The low levels of an electron and 13 charges in a centred icosahedron

Centre 1 (charge 8) is at the origin; centres 2–13 (charge −0.5) are 2.5 from the origin along the cyclic shifts of (0,±2,±(√5+1)). They are held fixed. An electron in ℝ³, at distances r₁, …, r₁₃ from them, has H = −½Δ − 8/r₁ + 0.5/r₂ + … + 0.5/r₁₃ in atomic units. Which levels lie below −0.72, and in what order?

Bounds are rounded outwards (lower ones down, upper ones up). Gaps come from the printed bounds.

The point group Ih makes the sites within {2–13} equivalent. Its 10 symmetry sectors are named here by a function that belongs to each, about the centroid, (s) being the invariant one; (x,y,z) and (P₃ about a fivefold axis) are 3-fold, and (xy) is 5-fold. The second level of (s) is called 2(s). One s orbital on each of the 13 sites spans 2×(s), (x,y,z), (xy) and (P₃ about a fivefold axis).

Charge 8 alone has shells at −32, −8 and −32/9, and the others add 2.40 at its site. First-order perturbation theory within each shell is uncertified, and its states, described in brackets, needn't resemble the true ones. Matched to each sector's levels by rank, it puts 1(s) (1s) near −29.60, 2(s) (2s) near −5.600, 1(x,y,z) (2p) near −5.600, 3(s) (3s) near −1.177, 2(x,y,z) (3p) near −1.170 and 1(xy) (3d) near −1.161.

By Birman–Schwinger, the levels below −(1.2)²/2 are as many as the eigenvalues above 1.2 of Σ ZᵢPᵢₙ/n, where Zᵢ is site i's charge and Pᵢₙ projects on its shell n of Sturmians (hydrogen orbitals with exponent 1.2) in the inner product of −½Δ + 0.72. Past shell N, 0 ≤ 1/n ≤ 1/(N+1). The count is largest with 1/(N+1) for the charge 8 and 0 for the negative ones, and smallest the other way round. The larger count is finite once 8/(N+1) < 1.2, from N = 6 on. Interval arithmetic gives these numbers of levels in each sector, and of states in all:
N | (s) | (x,y,z) | (xy) | others | states | time
2 | ≥2 | ≥1 | ≥0 | ≥0 | ≥5 | 6 ms
3 | ≥2 | ≥1 | ≥0 | ≥0 | ≥5 | 6 ms
4 | ≥2 | ≥1 | ≥0 | ≥0 | ≥5 | 8 ms
6 | 2–3 | 1–2 | 0–1 | 0–2 | 5–21 | 30 ms
8 | 2–3 | 1–2 | 1 | 0 | 10–14 | 60 ms
12 | 2–3 | 2 | 1 | 0 | 13–14 | 0.4 s
14 | 3 | 2 | 1 | 0 | 14 | 1.1 s
So exactly 14 states, not counting spin, lie below −0.72.

Moving the exponent from 1.2 until a count changes encloses each level E.
level | N=4 (60 ms) | N=8 (0.1 s) | N=14 (1.6 s) | functions | last gap/(−E)
1(s) | [−32.1, −23.1] | [−32.0, −26.8] | [−31.0, −28.6] | 188 | 8%
2(s) | [−7.78, −3.47] | [−6.03, −4.57] | [−5.97, −5.11] | 188 | 17%
3(s) | [−2.24, −0.30] | [−1.62, −0.49] | [−1.32, −0.78] | 188 | 69%
1(x,y,z) | [−7.93, −3.76] | [−6.96, −5.05] | [−6.00, −5.45] | 404 | 10%
2(x,y,z) | [−2.44, −0.29] | [−1.64, −0.54] | [−1.55, −0.91] | 404 | 70%
1(xy) | [−3.07, −0.26] | [−2.06, −0.88] | [−1.42, −1.09] | 614 | 30%
Of 11 pairs of levels in different sectors, these columns order 7, 7 and 7. N = 14 proves 1(s) < (1(x,y,z), 2(s), overlapping) < (2(x,y,z), 1(xy), 3(s), not fully ordered).

The counts are also what Lehmann's method needs. If (H−λ)(H+0.72) is negative on the span of m independent trial functions of a sector, the top m of its counted levels lie above λ. With Ritz's upper bounds, even-tempered s, p, d and f Gaussians of that symmetry give
1(s) in [−29.6021, −29.5999], 2(s) in [−5.6019, −5.5999] and 3(s) in [−1.1936, −1.1874] (96 functions, 34 s);
1(x,y,z) in [−5.6011, −5.5999] and 2(x,y,z) in [−1.1824, −1.1770] (105 functions, 311 s);
1(xy) in [−1.197, −1.163] (116 functions, 311 s).
Taking the better of each pair of bounds, 1(s) < (2(s), 1(x,y,z), overlapping) < (1(xy), 3(s), 2(x,y,z), not fully ordered).

Among the pairs of levels in different sectors that the first-order estimate orders, these bounds confirm 8 and reverse none.

With all lengths times 1.5, N = 14 gives 1(s) in [−32.0, −28.8], 2(s) in [−6.66, −5.83], 1(x,y,z) in [−7.07, −6.12], 3(s) in [−2.11, −1.59], 1(xy) in [−2.30, −1.87] and 2(x,y,z) in [−2.26, −1.68]. These enclosures don't show that any pair changes order.